Exact dimer ground states of a spin-½ chain with two dimers per cell

Each cell n ∈ ℤ has spins aₙ, bₙ, cₙ and dₙ of length ½ (ħ = 1), in that order. With Tₙ = aₙ + bₙ and Uₙ = cₙ + dₙ,

H = D + λV, D = Σₙ [0.5 Tₙ² + Uₙ²], V = Σₙ [cₙ·Tₙ₊₁ + 2 dₙ·Tₙ + bₙ₊₁·Uₙ].

Singlets on these dimers have energy 0. Bracket the range −λ₋ ≤ λ ≤ λ₊ in which no state is lower.

Bounds are rounded outwards (lower ones down, upper ones up). Percentages come from the printed bounds.

If C is a spin, or a sum of spins, outside a dimer of total spin T, and has length at most ℓ, then −r T²/2 ≤ C·T ≤ ℓ T²/2, with r = 1 for ℓ = ½ and ℓ + 1 otherwise, the triplet being the worst case. H ≥ 0 as long as each dimer's term in D pays for its terms in λV.

For λ > 0, the terms of V, grouped by dimer, obey (cₙ₋₁ + dₙ)·Tₙ + dₙ·Tₙ ≥ −(2 + 1) Tₙ²/2 and bₙ₊₁·Uₙ ≥ −Uₙ²/2, so λ₊ ≥ 1/3. H is also the sum of the translates of

0.5 T₂² + 0.5 U₁² + 0.5 U₂² + λ[c₁·T₂ + 2 d₂·T₂ + b₂·U₁],

which on c₁…d₂ first turns negative at |λ| = 0.6574 for total spin 0, 0.6167 for 1 and 1.4521 for 2 (and no sooner for any other), so λ₊ ≥ 0.616.

Any state with ⟨λV⟩ < 0 wins once |λ| > ⟨D⟩/|⟨V⟩|. Trial states that gained little or nothing are left out. As a product state that repeats every cell, couple a₁ with d₁ to a singlet, so that ⟨a₁·d₁⟩ = −3/4; likewise c₁ with b₂. Per cell this has ⟨D⟩ = 9/4 and ⟨V⟩ = −3, so λ₊ ≤ 3/4. The best state of a finite run, with singlets elsewhere, gives λ₊ ≤ 0.7164 on c₁…d₃ (total spin 0) and 0.7076 on c₁…b₄ (0). Matrix-product states of bond dimension χ give λ₊ ≤ 2.0954/3.2454 ≤ 0.6457 (χ = 4) and 1.8467/2.9159 ≤ 0.6334 (χ = 8). Sharing each term among its copies in a cluster, equally or optimally, gives these lower bounds on λ₊:

best cluster tried of each length | equal shares | optimized | short of 0.6334 by | time
c₁…d₂ | 0.616 | 0.616 | 2.7% | 0.03 s
b₁…d₂ | 0.616 | 0.616 | 2.7% | 0.03 s
a₁…d₂ | 0.578 | 0.621 | 2.0% | 0.05 s
a₁…a₃ | 0.578 | 0.621 | 2.0% | 0.08 s
a₁…b₃ | 0.590 | 0.6300 | 0.54% | 0.2 s
a₁…c₃ | 0.590 | 0.6300 | 0.54% | 0.8 s
a₁…d₃ | 0.599 | 0.6314 | 0.32% | 4 s

So 0.6314 ≤ λ₊ ≤ 0.6334. The lower bound comes from the row a₁…d₃, and the upper from the state with χ = 8, by separate certificates that are not printed.

For λ < 0, the terms of −V, grouped by dimer, obey −(cₙ₋₁ + dₙ)·Tₙ − dₙ·Tₙ ≥ −(1 + 1/2) Tₙ²/2 and −bₙ₊₁·Uₙ ≥ −(1/2) Uₙ²/2, so λ₋ ≥ 2/3. H is also the sum of the translates of

0.4 T₁² + 0.1 T₂² + U₁² + λ[c₁·T₂ + 2 d₁·T₁ + b₂·U₁],

which on a₁…b₂ first turns negative at |λ| = 1.0534 for total spin 0, 1.0534 for 1, 1.1781 for 2 and 1.5000 for 3, so λ₋ ≥ 1.053.

As a product state that repeats every two cells, point a₁, b₁, d₁, c₂ up and c₁, a₂, b₂, d₂ down. Per cell this has ⟨D⟩ = 2 and ⟨V⟩ = 3/2, so λ₋ ≤ 4/3. Finite runs give λ₋ ≤ 1.2390 on c₁…d₂ (total spin 1), 1.2068 on c₁…b₃ (1), 1.1338 on c₁…d₃ (1) and 1.1260 on c₁…b₄ (1). Matrix-product states give λ₋ ≤ 1.4846/1.3557 ≤ 1.0951 (χ = 4), 1.3496/1.2537 ≤ 1.0765 (χ = 8) and 1.2877/1.2049 ≤ 1.0688 (χ = 16). Clusters give these lower bounds on λ₋:

best cluster tried of each length | equal shares | optimized | short of 1.0688 by | time
a₁…b₂ | 0.890 | 1.053 | 1.5% | 0.02 s
a₁…c₂ | 0.890 | 1.053 | 1.5% | 0.02 s
c₁…b₃ | 0.696 | 1.056 | 1.2% | 0.03 s
b₁…b₃ | 0.696 | 1.056 | 1.2% | 0.05 s
a₁…b₃ | 0.918 | 1.0611 | 0.72% | 0.1 s
a₁…c₃ | 0.918 | 1.0611 | 0.72% | 0.4 s
c₁…b₄ | 0.837 | 1.0628 | 0.56% | 4 s

So 1.0628 ≤ λ₋ ≤ 1.0688. The lower bound comes from the row c₁…b₄, and the upper from the state with χ = 16, by separate certificates that are not printed.